H in a harmonic well: a two-sided bound from Temple's inequality, and the terms that raise the lower bound

An electron moves at distance r from a charge 1 fixed at the origin, and at distance ρ from the z axis. A harmonic trap centred on the origin has frequency 3 along z and 0 across. E is the ground-state energy. In atomic units
  H = −∇²/2 + V, with V = 9z²/2 − 1/r.
The task is to bound E from both sides, without a basis set. Proved bounds are rounded outwards at each step, starting from unrounded values. The window and the final percentages come from the printed energies, and a number after “at most” is rounded up.

The configurations are 0 ≤ ρ ≤ r, and V = −1/r + 9r²/2 − 9ρ²/2. The lowest state is unique and has no nodes, so it is a function of r and ρ. With Δ = ∇²,
  |∇r|² = 1, |∇ρ|² = 1, ∇r·∇ρ = ρ/r, Δr = 2/r, Δρ = 1/ρ.

Let E₁ be the next level among states of this form, or the start of their continuum if there is none. On these states (H − E)(H − E₁) ≥ 0, as no level lies between. For a trial state with mean ⟨H⟩ < E₁ and variance σ² = ⟨H²⟩ − ⟨H⟩², that gives
  ⟨H⟩ − σ²/(E₁ − ⟨H⟩) ≤ E ≤ ⟨H⟩ (Temple's inequality).
E₁ may be replaced by a proved lower bound that is still above ⟨H⟩, but not by a variational estimate, which is too high. So first bound E₁ from below.

Share the kinetic energy between K = −κ∇²/2 − 1/r and L = −η²∇²/2 + 9z²/2, with κ + η² = 1.
Take K first. This is hydrogen-like, with levels −1/(2κn²), and among all states with this symmetry there is one with n = 1 below those with n = 2. So its two lowest levels are at least K₀ = −1/(2κ) and K₁ = −1/(8κ).
Now take L. This is an oscillator with frequencies 0 across the axis and 3η along it. Motion across the axis is free, so the spectrum is continuous from its lowest point. So its two lowest levels are at least L₀ = 1.5η and L₁ = 1.5η.
By Weyl's inequality, E₁ is at least K₁ + L₀ and at least K₀ + L₁. Scan η from 0 to 0.95 in steps of 0.05. Some of the results, including the best, are:
  η | K₁ + L₀ | K₀ + L₁
  0 | −0.125 | −0.500
  0.3 | 0.312 | −0.100
  0.6 | 0.704 | 0.118
  0.9 | 0.692 | −1.282
  0.8 | 0.852 | −0.189
The best is η = 0.8, which proves E₁ ≥ 0.852.

Another way is to use 1/r ≤ 1/ρ, where ρ is the distance from the axis. The motions along and across the axis then separate. Across it, there is a two-dimensional hydrogen-like atom, with levels −1/(2n²), and with this angular momentum the lowest two have n = 1/2 and 3/2, and are −2 and −2/9. Along it, there is an oscillator of frequency 3, whose two lowest levels of this symmetry are 1.5 and 7.5. Exciting one or the other gives at least 1.277 or 5.500, which proves E₁ ≥ 1.277.

The better of these is E₁ ≥ 1.277. Now take ψ = P exp(−S). For any function g,
  H(g exp(−S)) = (Wg + ∇S·∇g − Δg/2) exp(−S), with W = V + ΔS/2 − |∇S|²/2.
The variance is the mean square of Hψ/ψ − ⟨H⟩, the deviation of the local energy. Each round shows how much of it lies in a few regions, but chooses its term by scanning a fixed list of 18 terms for P and 3 for S. A constant in a denominator is tried at two values, and the better is used. Terms are ranked by the lower bound that they give. The best term, one of the next four, the one with the lowest ⟨H⟩ and a few drawn at random are shortlisted and optimized more thoroughly, and the best of them is kept. A large variational calculation, which is no part of the proof, is done first to set the regions and the constants, to measure gains and to judge when to stop.
The tables below are only computed. Those of the shortlists use unrounded values, and leave out near-ties with the best. For each state that is kept, P is optimized again after S is rounded, and ⟨H⟩ and σ² are enclosed by quadrature with rigorous error bounds.

Start with S = 2r and P = 1. The local energy is
  W = 1/r − 2 + 4.5r² − 4.5ρ²,
so its mean and variance follow from those of its terms, which are shown rounded:
  term | mean | covariances with the terms so far
  1/r | 2.000 | 4.0000
  r² | 0.7500 | −0.7500, 0.84375
  ρ² | 0.5000 | −0.5000, 0.56250, 0.50000
Then ⟨H⟩ ≈ 1.1250 and σ² ≤ 6.18. Temple's correction is at most 6.18/0.151 ≤ 41.0, which proves −39.9 ≤ E ≤ 1.126.

Round 1. Of four regions, which may overlap, those with the most variance are:
  region | probability | share of σ² | mean deviation there
  r < 0.3 | 12% | 42% | 2.5
  r > 2 | 1% | 21% | 5.5
  ρ < 0.25 | 19% | 44% | 1.8
With S = αr, some shortlisted terms for P have these values of ∇S·∇g − Δg/2:
  g = r: α − 1/r
  g = ρ⁴: 4αρ⁴/r − 8ρ²
  g = r²: 2αr − 3
With all the parameters optimized again for each shortlisted term:
  term | its coefficient | ⟨H⟩ | σ² | lower bound
  r² − ρ² in S | 1.2 | 0.6060 | 0.0437 | 0.541
  r in P | 2.5 | 0.9802 | 1.93 | −5.52
  ρ⁴ in P | no gain (meaning under about 1% of what is left to gain)
  r² in P | −0.12 | 1.0247 | 4.06 | −15.0
Keep r² − ρ² in S. Rounded, S = r + 1.18(r² − ρ²) and P = 1.
Then ⟨H⟩ ≈ 0.60546 and σ² ≤ 0.0434. Temple's correction is at most 0.0434/0.671 ≤ 0.0647, which proves 0.5407 ≤ E ≤ 0.6055.

Round 2. Of four regions, which may overlap, those with the most variance are:
  region | probability | share of σ² | mean deviation there
  r > 2 | 11% | 29% | 0.24
  ρ < 0.25 | 7% | 22% | −0.27
  ρ > 2 | 10% | 24% | 0.22
With S = αr + β(r² − ρ²), some shortlisted terms for P have these values of ∇S·∇g − Δg/2:
  g = ρ⁴/r²: −8ρ²/r² + 7ρ⁴/r⁴ + 2αρ⁴/r³ − 4βρ⁴/r² + 4βρ⁶/r⁴
  g = ρ²/(0.5 + r): −2/(0.5 + r) + 2αρ²/(r(0.5 + r)) + 3ρ²/(r(0.5 + r)²) − αρ²/(0.5 + r)² − 2βrρ²/(0.5 + r)² + 2βρ⁴/(r(0.5 + r)²) − ρ²/(0.5 + r)³
  g = r²: −3 + 2αr + 4βr² − 4βρ²
  g = ρ⁴/r³: −8ρ²/r³ + 9ρ⁴/r⁵ + αρ⁴/r⁴ − 6βρ⁴/r³ + 6βρ⁶/r⁵
With all the parameters optimized again for each shortlisted term:
  term | its coefficient | ⟨H⟩ | σ² | lower bound
  ρ⁴/r² in P | −0.036 | 0.59441 | 0.0347 | 0.5436
  ρ²/(0.5 + r) in P | −0.25 | 0.58870 | 0.0152 | 0.5667
  r² in P | −0.073 | 0.59513 | 0.0268 | 0.5559
  ρ⁴/r³ in P | −0.038 | 0.60211 | 0.0357 | 0.5492
Keep ρ²/(0.5 + r) in P. Rounded, S = 0.91r + 1.25(r² − ρ²) and P = 1 − 0.26ρ²/(0.5 + r).
Then ⟨H⟩ ≈ 0.58911 and σ² ≤ 0.0155. Temple's correction is at most 0.0155/0.687 ≤ 0.0226, which proves 0.5665 ≤ E ≤ 0.5892.

Round 3. Of four regions, which may overlap, those with the most variance are:
  region | probability | share of σ² | mean deviation there
  r > 2 | 5% | 30% | −0.02
  ρ < 0.25 | 9% | 29% | within ±0.005
  ρ > 2 | 4% | 24% | −0.06
With S = αr + β(r² − ρ²), some shortlisted terms for P have these values of ∇S·∇g − Δg/2:
  g = ρ⁴/r: −8ρ²/r + 4ρ⁴/r³ + 3αρ⁴/r² − 2βρ⁴/r + 2βρ⁶/r³
  g = r² − ρ²: −1 + 2αr − 2αρ²/r + 4βr² − 4βρ²
  g = 1/(0.5 + r): 1/(r(0.5 + r)²) − α/(0.5 + r)² − 2βr/(0.5 + r)² + 2βρ²/(r(0.5 + r)²) − 1/(0.5 + r)³
  g = 1/(0.5 + r²): 3/(0.5 + r²)² − 2αr/(0.5 + r²)² − 4βr²/(0.5 + r²)² + 4βρ²/(0.5 + r²)² − 4r²/(0.5 + r²)³
With all the parameters optimized again for each shortlisted term:
  term | its coefficient | ⟨H⟩ | σ² | lower bound
  ρ⁴/r in P | 0.0052 | 0.58826 | 0.0144 | 0.5674
  r² in P | −0.025 | 0.59489 | 0.0184 | 0.5679
  r² − ρ² in P | −0.16 | 0.58723 | 0.00810 | 0.5755
  r² in S | 0.050 | 0.58902 | 0.0145 | 0.5679
  1/(0.5 + r) in P | 0.048 | 0.59597 | 0.0166 | 0.5715
  1/(0.5 + r²) in P | −0.065 | 0.59079 | 0.00979 | 0.5765
  ρ⁴/(0.5 + r)² in P | 0.053 | 0.59273 | 0.0159 | 0.5695
Keep 1/(0.5 + r²) in P, although r² − ρ² in P gives a lower ⟨H⟩. Rounded, S = 0.99r + 1.26(r² − ρ²) and P = 1 − 0.28ρ²/(0.5 + r) − 0.07/(0.5 + r²).
Then ⟨H⟩ ≈ 0.59125 and σ² ≤ 0.0102. Temple's correction is at most 0.0102/0.685 ≤ 0.0149, which proves 0.5763 ≤ E ≤ 0.5913.

Round 4. Of four regions, which may overlap, those with the most variance are:
  region | probability | share of σ² | mean deviation there
  r > 2 | 4% | 48% | −0.15
  ρ < 0.25 | 10% | 7% | −0.046
  ρ > 2 | 3% | 44% | −0.20
With S = αr + β(r² − ρ²), some shortlisted terms for P have these values of ∇S·∇g − Δg/2:
  g = rρ²: −2r − 3ρ²/r + 3αρ² + 2βrρ² − 2βρ⁴/r
  g = 1/(3 + r²): 3/(3 + r²)² − 2αr/(3 + r²)² − 4βr²/(3 + r²)² + 4βρ²/(3 + r²)² − 4r²/(3 + r²)³
  g = ρ²/(2 + r): −2/(2 + r) + 2αρ²/(r(2 + r)) + 3ρ²/(r(2 + r)²) − αρ²/(2 + r)² − 2βrρ²/(2 + r)² + 2βρ⁴/(r(2 + r)²) − ρ²/(2 + r)³
  g = ρ⁴: 4αρ⁴/r − 8ρ²
With all the parameters optimized again for each shortlisted term:
  term | its coefficient | ⟨H⟩ | σ² | lower bound
  rρ² in P | no gain
  1/(3 + r²) in P | −0.64 | 0.58950 | 0.00748 | 0.5786
  ρ²/(2 + r) in P | 0.27 | 0.58691 | 0.00618 | 0.5780
  ρ⁴ in P | no gain
  r² − ρ² in P | −0.12 | 0.58909 | 0.00522 | 0.5815
  ρ⁴/(0.5 + r)² in P | 0.066 | 0.59027 | 0.00656 | 0.5807
  ρ⁴/r in P | 0.0083 | 0.58821 | 0.00720 | 0.5778
Keep r² − ρ² in P, although ρ²/(2 + r) in P gives a lower ⟨H⟩. Rounded, S = 0.99r + 1.1(r² − ρ²) and P = 1 − 0.26ρ²/(0.5 + r) − 0.058/(0.5 + r²) − 0.11(r² − ρ²).
Then ⟨H⟩ ≈ 0.589455 and σ² ≤ 0.00557. Temple's correction is at most 0.00557/0.687 ≤ 0.00811, which proves 0.58134 ≤ E ≤ 0.58946.

Round 5. Of four regions, which may overlap, those with the most variance are:
  region | probability | share of σ² | mean deviation there
  r > 2 | 4% | 53% | −0.14
  ρ < 0.25 | 10% | 6% | −0.028
  ρ > 2 | 3% | 50% | −0.16
With S = αr + β(r² − ρ²), some shortlisted terms for P have these values of ∇S·∇g − Δg/2:
  g = ρ²: 2αρ²/r − 2
With all the parameters optimized again for each shortlisted term:
  term | its coefficient | ⟨H⟩ | σ² | lower bound
  ρ² in S | 0.018 | 0.589274 | 0.00513 | 0.58181
  ρ²/(2 + r) in P | 0.25 | 0.586412 | 0.00228 | 0.58311
  r² in P | 0.033 | 0.586404 | 0.00201 | 0.58349
  ρ⁴ in P | 0.00083 | 0.587476 | 0.00342 | 0.58252
  ρ⁴/(0.5 + r)² in P | 0.044 | 0.586956 | 0.00172 | 0.58447
  ρ² in P | 0.033 | 0.586404 | 0.00201 | 0.58349
Keep ρ⁴/(0.5 + r)² in P, although ρ² in P gives a lower ⟨H⟩. Rounded, S = 0.98r + 1.07(r² − ρ²) and P = 1 − 0.29ρ²/(0.5 + r) − 0.06/(0.5 + r²) − 0.14(r² − ρ²) + 0.044ρ⁴/(0.5 + r)².
Then ⟨H⟩ ≈ 0.586953 and σ² ≤ 0.00175. Temple's correction is at most 0.00175/0.690 ≤ 0.00254, which proves 0.58441 ≤ E ≤ 0.58696.
Only five rounds were planned, so stop here.

The window is 0.0026 wide, at most 0.28% of the binding energy below the continuum at 1.5. The large variational calculation gives E ≈ 0.58613 and E₁ ≤ 1.34 (computed). So 67% of the window lies below E, and a better bound on E₁ could cut Temple's correction by at most 9%.